An acceptor in a cubic valence band under uniaxial strain

The Luttinger parameters are γ₁ = 1, γ₂ = 0.3 and γ₃ = 0.2. With spin-3/2 matrices J, in effective atomic units, H = 0.875p² − 0.3Σ_a p_a²J_a² − 0.2Σ_(a<b) p_ap_b(J_aJ_b + J_bJ_a) − 0.25J_z² − 1/r. Enclose E, the lowest level with F_z = L_z + J_z ≡ 1/2 mod 4 and even parity, in the 3D continuum.

Bounds, including intermediate ones, are rounded outwards (lower ones down, upper ones up); even an exact value may get a small safety margin. Gaps and percentages come from the printed numbers.

The bands' inverse masses are 0.4 and 1.6 along [001], and 0.6 and 1.4 along [111]. At p = 0 the states J_z = 3/2, 1/2, −1/2, −3/2 have energies −0.5625, −0.0625, −0.0625 and −0.5625, so the lowest edge is E₀ = −0.5625. The kinetic energy is ½p·Gp for a 12×12 matrix G, whose symmetric choice has eigenvalues 0.02918 (×4), 1 (×2), 1.371 (×4) and 2.2 (×2). The momenta commute, so 0.4iε_abc J_c can be added to G_ab for free, which makes them 0.4 (×6), 0.8 (×4) and 3.2 (×2).

The kinetic energy is at least 0.1995p², and the sector's lowest Coulomb level has n = 1, so E ≥ −1/(2·0.399·1²) − 0.5625 ≥ −1.8157. From above, the trial function e^(−λr) with nℓ, m, spin = 1s, 0, 1/2 has ⟨H⟩ = 0.5λ² − λ − 0.0625, and λ = 1 gives E ≤ −0.5625.

To prove E ≥ ε, show that H − ε has no negative eigenvalue. For a share t of the kinetic energy, write H − ε = [t(p² + λ²)/2 − 1/r] + W. The bracket is diagonal in the Sturmians, which are Coulomb functions with the common exponent λ and ⟨1/r⟩ = 1. Its entries are tλn − 1, with n = radial nodes + ℓ + 1, so only the first few are negative. W is a sum of squares ‖Xψ‖². Projecting each Xψ on a few Sturmians can only lower it, and leaves a finite matrix (Bazley–Fox).

Take t = 0.39, λ = 1.95 and ε = −1.304, so that W = ½p·(G − 0.39)p + diag(0.0000125, 0.5000125, 0.5000125, 0.0000125). Drop the last term, which is positive. Let c₁ to c₈ be ψ's coefficients on (nℓ, m, spin) = (1s, 0, 1/2), (2s, 0, 1/2), (3s, 0, 1/2), (3d, 2, −3/2), (3d, 1, −1/2), (3d, 0, 1/2), (3d, −1, 3/2), (3d, −2, −3/2). The bracket is nonnegative on all others, and on these it gives
  −0.2395c₁² + 0.521c₂² + 1.2815c₃² + 1.2815c₄² + 1.2815c₅² + 1.2815c₆² + 1.2815c₇² + 1.2815c₈².
Projected on n ≤ 2, the term in p·(G − t)p adds
  0.4461(c₁ − (√3/3)c₃ + 0.9465c₄ − (20√6/61)c₆ + (80√3/183)c₇ + (20√3/183)c₈)²
  + 1.073(c₄ − 0.6297c₅ + 0.6375c₆ − 0.2980c₇ − 0.07450c₈)²
  + 0.4131(c₅ − 0.1139c₆ + 0.5347c₇ − 0.1218c₈)²
  + 0.1583(c₆ − 0.3244c₇ + 1.149c₈)²
  + 0.2552(c₇ − 0.007074c₈)²
  + 0.06500(c₈)².
The sum has the diagonal 0.207, 0.521, 1.43, 2.75, 2.12, 2.17, 2.02, 1.58. Eliminating c₈ down to c₁ gives the pivots 1.58, 2.02, 2.02, 1.97, 2.50, 1.37, 0.521, 0.011. With no negative pivots, E ≥ −1.304.

Now every square is projected on n ≤ N + 1 and ℓ ≤ max ℓ + 1. The upper bound is Rayleigh–Ritz's on n ≤ N, with its own λ, and both are checked in interval arithmetic.
N | max ℓ | functions | λ | t | lower | upper | gap/binding | seconds, given λ
1 | 0 | 1 | 1.5 | 0.396 | −1.02 | −0.56 | 2.2 | 0.08
2 | 1 | 2 | 1.3 | 0.39 | −0.94 | −0.56 | 1.8 | 0.1
3 | 2 | 8 | 1.3 | 0.35 | −0.87 | −0.751 | 0.58 | 0.1
5 | 4 | 29 | 1.3 | 0.29 | −0.815 | −0.7644 | 0.25 | 0.1
7 | 5 | 59 | 1 | 0.39 | −0.790 | −0.7676 | 0.11 | 0.1
10 | 6 | 156 | 1 | 0.39 | −0.7768 | −0.7687 | 0.039 | 0.3
14 | 7 | 268 | 1 | 0.39 | −0.7721 | −0.7689 | 0.015 | 0.4
20 | 8 | 640 | 1 | 0.39 | −0.7702 | −0.7690 | 0.0058 | 2
The binding energy obeys 0.2065 ≤ E₀ − E ≤ 0.2077, and relative gaps use its lower end. The earlier lower bounds fall short of the best upper one by 507% (G's least eigenvalue) and 259% (the worked projection).

Keeping only the lowest angular momenta, at N = 14 and the same λ, with t searched afresh:
max ℓ | its weight in ψ at N = 20 (uncertified) | lower | upper
0 | 0.7473 | −0.93 | −0.56
2 | 0.2486 | −0.7755 | −0.7654
4 | 0.0037 | −0.7722 | −0.7685

The best Ritz function's moments (uncertified), with the first trial's in brackets, are ⟨1/r⟩ ≈ 1.19 (1.00), ⟨r⟩ ≈ 1.45 (1.50), ⟨p²⟩ ≈ 2.10 (1.00), ⟨J_z⟩ ≈ 0.368 (0.500) and ⟨J_z²⟩ ≈ 0.698 (0.250).

Other levels, bounded the same way:
sector | level | lower | upper | level − E ≥ | ≤
F_z ≡ 3/2 mod 4, even | 1 | −1.18100 | −1.18066 | −0.41200 | −0.41046
F_z ≡ 3/2 mod 4, odd | 1 | −0.76049 | −0.76047 | 0.00851 | 0.00973
F_z ≡ 1/2 mod 4, odd | 1 | −0.69205 | −0.69204 | 0.07695 | 0.07816

Varying the coefficient of J_z²:
coefficient of J_z² | E₀ | binding at least | at most
0 | 0 | 0.64389 | 0.64423
−0.125 | −9/32 | 0.41687 | 0.41763
−0.25 | −0.5625 | 0.2065 | 0.2077
−0.5 | −1.125 | 0.06907 | 0.06922
−1 | −2.25 | 0.06727 | 0.06735